Checking a proposed bound for the XY model on a tree of six sites

Each site has a spin ½ with Pauli matrices X, Y, Z, and a string is a product of these. A bound on the lowest eigenvalue E₀ is claimed by adding the numbered lines. Is the proof sound, and is the claim true?
  (a) H = −4X₁X₂ − X₂X₃ − X₃X₄ − 4X₄X₅ − X₄X₆ − 2Y₁Y₂ − Y₂Y₃ − 3Y₃Y₄ − 3Y₄Y₅ − 3Y₄Y₆
    (1) −4X₁X₂ − Y₂Y₃ ≥ −√17, as these anticommute
    (2) −2Y₁Y₂ − X₂X₃ ≥ −√5, as these anticommute
    (3) −X₃X₄ − 3Y₄Y₅ ≥ −√10, as these anticommute
    (4) −X₄X₆ ≥ −1
    (5) −3Y₃Y₄ − 4X₄X₅ − 3Y₄Y₆ ≥ −√34, as these anticommute
    Claim: E₀ ≥ −1 − √5 − √10 − √17 − √34
  (b) H = 3X₁X₂ + 3X₂X₃ + X₃X₄ + X₄X₅ + X₄X₆ − Y₁Y₂ − Y₂Y₃ + 2Y₃Y₄ + 2Y₄Y₅ + 2Y₄Y₆
    (1) 3X₁X₂ − Y₂Y₃ ≥ −√10, as these anticommute
    (2) −Y₁Y₂ + 3X₂X₃ ≥ −√10, as these anticommute
    (3) X₃X₄ + 2Y₄Y₅ ≥ −√5, as these anticommute
    (4) 2Y₃Y₄ + X₄X₆ ≥ −√5, as these anticommute
    (5) X₄X₅ + 2Y₄Y₆ ≥ −√5, as these anticommute
    Claim: E₀ ≥ −3√5 − 2√10
  (c) H = X₁X₂ + 2X₂X₃ + X₃X₄ + 2X₄X₅ + 2X₄X₆ + 2Y₁Y₂ + 2Y₂Y₃ + 2Y₃Y₄ + 4Y₄Y₅ + 4Y₄Y₆
    (1) X₁X₂ + 2Y₂Y₃ ≥ −2, as when one string is ±1 the rest have mean 0
    (2) 2Y₁Y₂ + 2X₂X₃ ≥ −2, as when one string is ±1 the rest have mean 0
    (3) X₃X₄ + 4Y₄Y₅ ≥ −4, as when one string is ±1 the rest have mean 0
    (4) 2Y₃Y₄ + 2X₄X₆ ≥ −2, as when one string is ±1 the rest have mean 0
    (5) 2X₄X₅ + 4Y₄Y₆ ≥ −2√5, as these anticommute
    Claim: E₀ ≥ −10 − 2√5

Proved bounds are rounded outwards (lower ones down, upper ones up). Percentages come from the rounded numbers as printed.

(a) Line by line:
(1) (−4X₁X₂ − Y₂Y₃)² = 17, so the minimum is −√17.
(2) (−2Y₁Y₂ − X₂X₃)² = 5, so the minimum is −√5.
(3) (−X₃X₄ − 3Y₄Y₅)² = 10, so the minimum is −√10.
(4) (−X₄X₆)² = 1, so the minimum is −1.
(5) Y₃Y₄ and Y₄Y₆ commute, and leave the cross term 2(−3Y₃Y₄)(−3Y₄Y₆) = 18Y₃Y₆. The square is 34 + 18Y₃Y₆, so the minimum is −2√13, not −√34.
The left sides add up to H. With line (5) corrected, the argument proves only E₀ ≥ −√17 − √5 − √10 − 1 − 2√13 = −1 − √5 − √10 − 2√13 − √17 ≥ −17.7326, against the claimed −1 − √5 − √10 − √17 − √34 ≈ −16.3524.

For an upper bound, take these blocks side by side (unnormalized, with Z = 1 on ↑):
  |↑↑↓⟩ + 4|↑↓↑⟩ − 4i|↑↓↓⟩ + 4|↓↑↑⟩ − 4i|↓↑↓⟩ − i|↓↓↑⟩ on sites 1, 2 and 3, with ⟨X₃⟩ = 0, ⟨Y₃⟩ = −32/33, ⟨X₁X₂⟩ = ⟨Y₁Y₂⟩ = 32/33, ⟨X₂X₃⟩ = ⟨Y₂Y₃⟩ = 8/33
  2i|↑↑↑⟩ + 3|↑↑↓⟩ + 5|↑↓↑⟩ − 5i|↑↓↓⟩ + 5|↓↑↑⟩ − 5i|↓↑↓⟩ − 3i|↓↓↑⟩ − 2|↓↓↓⟩ on sites 4, 5 and 6, with ⟨X₄⟩ = 0, ⟨Y₄⟩ = −50/63, ⟨X₄X₅⟩ = 38/63, ⟨X₄X₆⟩ = 10/63, ⟨Y₄Y₅⟩ = 62/63, ⟨Y₄Y₆⟩ = 50/63
A term's mean is the product of its parts' means in the blocks. This gives ⟨H⟩ = −4·(32/33) − 8/33 − 4·(38/63) − 10/63 − 2·(32/33) − 8/33 − 3·(−32/33)·(−50/63) − 3·(62/63) − 3·(50/63) ≤ −16.5165. That is below the claimed bound, so the claim is false.

Hence −17.7326 ≤ E₀ ≤ −16.5165, a gap of 7.4% of the trial energy's depth below the spectrum's mean (at 0). Numerically (uncertified) E₀ ≈ −16.7830, so the lower bound has 78% of the slack.

(b) Line by line:
(1) (3X₁X₂ − Y₂Y₃)² = 10, so the minimum is −√10.
(2) (−Y₁Y₂ + 3X₂X₃)² = 10, so the minimum is −√10.
(3) (X₃X₄ + 2Y₄Y₅)² = 5, so the minimum is −√5.
(4) (2Y₃Y₄ + X₄X₆)² = 5, so the minimum is −√5.
(5) (X₄X₅ + 2Y₄Y₆)² = 5, so the minimum is −√5.
The left sides add up to H. So the proof is sound, and E₀ ≥ −3√5 − 2√10 ≥ −13.0328.

For an upper bound, take these blocks side by side:
  7|↑↑↑⟩ + 6i|↑↑↓⟩ − 2i|↑↓↑⟩ − 4|↑↓↓⟩ + 4i|↓↑↑⟩ + 2|↓↑↓⟩ − 6|↓↓↑⟩ − 7i|↓↓↓⟩ on sites 1, 2 and 3, with ⟨X₃⟩ = 0, ⟨Y₃⟩ = ⟨Y₁Y₂⟩ = 68/105, ⟨X₁X₂⟩ = −20/21, ⟨X₂X₃⟩ = −16/21, ⟨Y₂Y₃⟩ = 32/105
  3i|↑↑↑⟩ − 5|↑↑↓⟩ − 5|↑↓↑⟩ − 6i|↑↓↓⟩ + 6|↓↑↑⟩ + 5i|↓↑↓⟩ + 5i|↓↓↑⟩ − 3|↓↓↓⟩ on sites 4, 5 and 6, with ⟨X₄⟩ = 0, ⟨Y₄⟩ = −86/95, ⟨X₄X₅⟩ = ⟨X₄X₆⟩ = −6/19, ⟨Y₄Y₅⟩ = ⟨Y₄Y₆⟩ = −18/19
This gives ⟨H⟩ = 3·(−20/21) + 3·(−16/21) − 6/19 − 6/19 − 68/105 − 32/105 + 2·(68/105)·(−86/95) + 2·(−18/19) + 2·(−18/19) ≤ −11.6888.

Hence −13.0328 ≤ E₀ ≤ −11.6888, a gap of 11% of the trial energy's depth below the spectrum's mean (at 0). Numerically E₀ ≈ −11.9812, so the lower bound has 78% of the slack.

(c) Line by line:
(1) (X₁X₂ + 2Y₂Y₃)² = 5, so the minimum is −√5, not −2. It is reached where no one string is ±1.
(2) (2Y₁Y₂ + 2X₂X₃)² = 8, so the minimum is −2√2, not −2. It is reached where no one string is ±1.
(3) (X₃X₄ + 4Y₄Y₅)² = 17, so the minimum is −√17, not −4. It is reached where no one string is ±1.
(4) (2Y₃Y₄ + 2X₄X₆)² = 8, so the minimum is −2√2, not −2. It is reached where no one string is ±1.
(5) (2X₄X₅ + 4Y₄Y₆)² = 20, so the minimum is −2√5.
The left sides add up to H. With lines (1), (2), (3) and (4) corrected, the argument proves only E₀ ≥ −√5 − 2√2 − √17 − 2√2 − 2√5 = −4√2 − 3√5 − √17 ≥ −16.4882, against the claimed −10 − 2√5 ≈ −14.4721.

For an upper bound, take these blocks side by side:
  i|↑↑↑⟩ − 3|↑↑↓⟩ + 4|↑↓↑⟩ + 3i|↑↓↓⟩ − 3|↓↑↑⟩ − 4i|↓↑↓⟩ + 3i|↓↓↑⟩ − |↓↓↓⟩ on sites 1, 2 and 3, with ⟨X₃⟩ = 0, ⟨Y₃⟩ = 6/7, ⟨X₁X₂⟩ = ⟨X₂X₃⟩ = −18/35, ⟨Y₁Y₂⟩ = ⟨Y₂Y₃⟩ = −6/7
  3|↑↑↑⟩ + 5i|↑↑↓⟩ + 5i|↑↓↑⟩ − 6|↑↓↓⟩ − 6i|↓↑↑⟩ + 5|↓↑↓⟩ + 5|↓↓↑⟩ + 3i|↓↓↓⟩ on sites 4, 5 and 6, with ⟨X₄⟩ = 0, ⟨Y₄⟩ = −86/95, ⟨X₄X₅⟩ = ⟨X₄X₆⟩ = −6/19, ⟨Y₄Y₅⟩ = ⟨Y₄Y₆⟩ = −18/19
This gives ⟨H⟩ = −18/35 + 2·(−18/35) + 2·(−6/19) + 2·(−6/19) + 2·(−6/7) + 2·(−6/7) + 2·(6/7)·(−86/95) + 4·(−18/19) + 4·(−18/19) ≤ −15.3654. That is below the claimed bound, so the claim is false.

Hence −16.4882 ≤ E₀ ≤ −15.3654, a gap of 7.3% of the trial energy's depth below the spectrum's mean (at 0). Numerically E₀ ≈ −15.5195, so the lower bound has 86% of the slack.